Ground state of 26 particles with the logarithmic repulsion −ln r on a ring torus

26 identical classical particles lie on the torus (ρ − 1.5)² + z² = 1 (ρ is the distance from the z axis). Each of the 325 pairs adds v = −ln r, with r the straight-line distance. Enclose the lowest energy E₀ over all configurations.

Bounds are rounded outwards (lower ones down, upper ones up). Gaps come from the printed bounds.

The tangent in r² at r = 3.61 gives v ≥ −0.78371 − 0.038367r² (rounded outwards). All points lie in a ball of squared radius 6.25, so Σ_pairs r² ≤ 4225, and E₀ ≥ −416.9. A regular 26-gon at ρ = 2.5 has the distances 0.603, 1.197, 1.773, 2.324, 2.84, 3.316, 3.743, 4.115, 4.427, 4.675, 4.855, 4.964, 5. Unrounded, they give v = 0.50636, −0.17947, −0.57269, −0.84312, −1.0439, −1.1986, −1.3198, −1.4146, −1.4878, −1.5422, −1.5799, −1.6021, −1.6094, so E₀ ≤ −340.14.

The best of 600 numerical descents (point group D13d), with its particles grouped by place on the meridian, and with distances and energies from the unrounded positions:
particles | ρ | z | azimuths φ (°) | nearest r | Σv within
13 | 2.371 | 0.491 | 0 28 55 83 111 138 166 194 222 249 277 305 332 | 1.135 | −84.0217
13 | 2.371 | −0.491 | 14 42 69 97 125 152 180 208 235 263 291 318 346 | 1.135 | −84.0217
Pairs between rows add −180.7108. The total, verified and rounded up, gives E₀ ≤ −348.754.

Let K(x, x′) = Σ_m K_m(s, s′) cos m(φ − φ′), s being the place on the meridian. If each K_m is a positive semidefinite form in a few functions of s, then Σ_ij K, with i = j included, is a sum of squares. Subtracting it and sharing the one-body terms among the pairs gives E₀ ≥ 325 min [v − 2K(x, x′) + W(x) + W(x′)] with W = −K(x, x)/25. With functions adapted to the trial configuration above, a semidefinite program picks K at sampled positions, and the minimum is then bounded rigorously on small cells that cover all positions. Its dual, the relaxed optimum, is a pair distribution that no configuration need have. The table gives its (uncertified) particle count and mean z in zones cut midway between the rows above. Gaps are relative to 26a|v′(a)| = 26.0, with a = 1.13 the median nearest distance.
functions for m = 0, 1, … | relaxed optimum | lower bound | gap | seconds
4 2 2 1 1 | 16.63 at 0.15, 9.37 at −0.27 | −360.2 | 44% | 5.9
6 4 3 2 2 1 | 13.11 at 0.33, 12.89 at −0.34 | −353.81 | 19% | 6.9
8 7 5 4 3 2 2 2 1 | 12.98 at 0.47, 13.02 at −0.47 | −349.490 | 2.8% | 7.4
12 9 9 7 6 5 4 4 3 2 2 1 1 | 13 at 0.49, 13 at −0.49 | −348.826 | 0.28% | 24
13 12 11 10 9 7 6 6 5 4 4 3 2 2 1 1 | 13 at 0.49, 13 at −0.49 | −348.805 | 0.20% | 20

A harmonic costs nothing on a thin ring where its own sum vanishes. On the trial's first row of 13, the unrounded angles give Σ_ij cos m(φ − φ′) = 0, 0, 0, 0, 0, 0, 0, 0, 0, 0, 0, 0, 169, 0 for m = 1 to 14. Most of the best kernel's gap of 0.051 is lost in passing from sampled positions to whole cells.

In all, −348.805 ≤ E₀ ≤ −348.754, a gap of 0.20% against the tangent's 262%.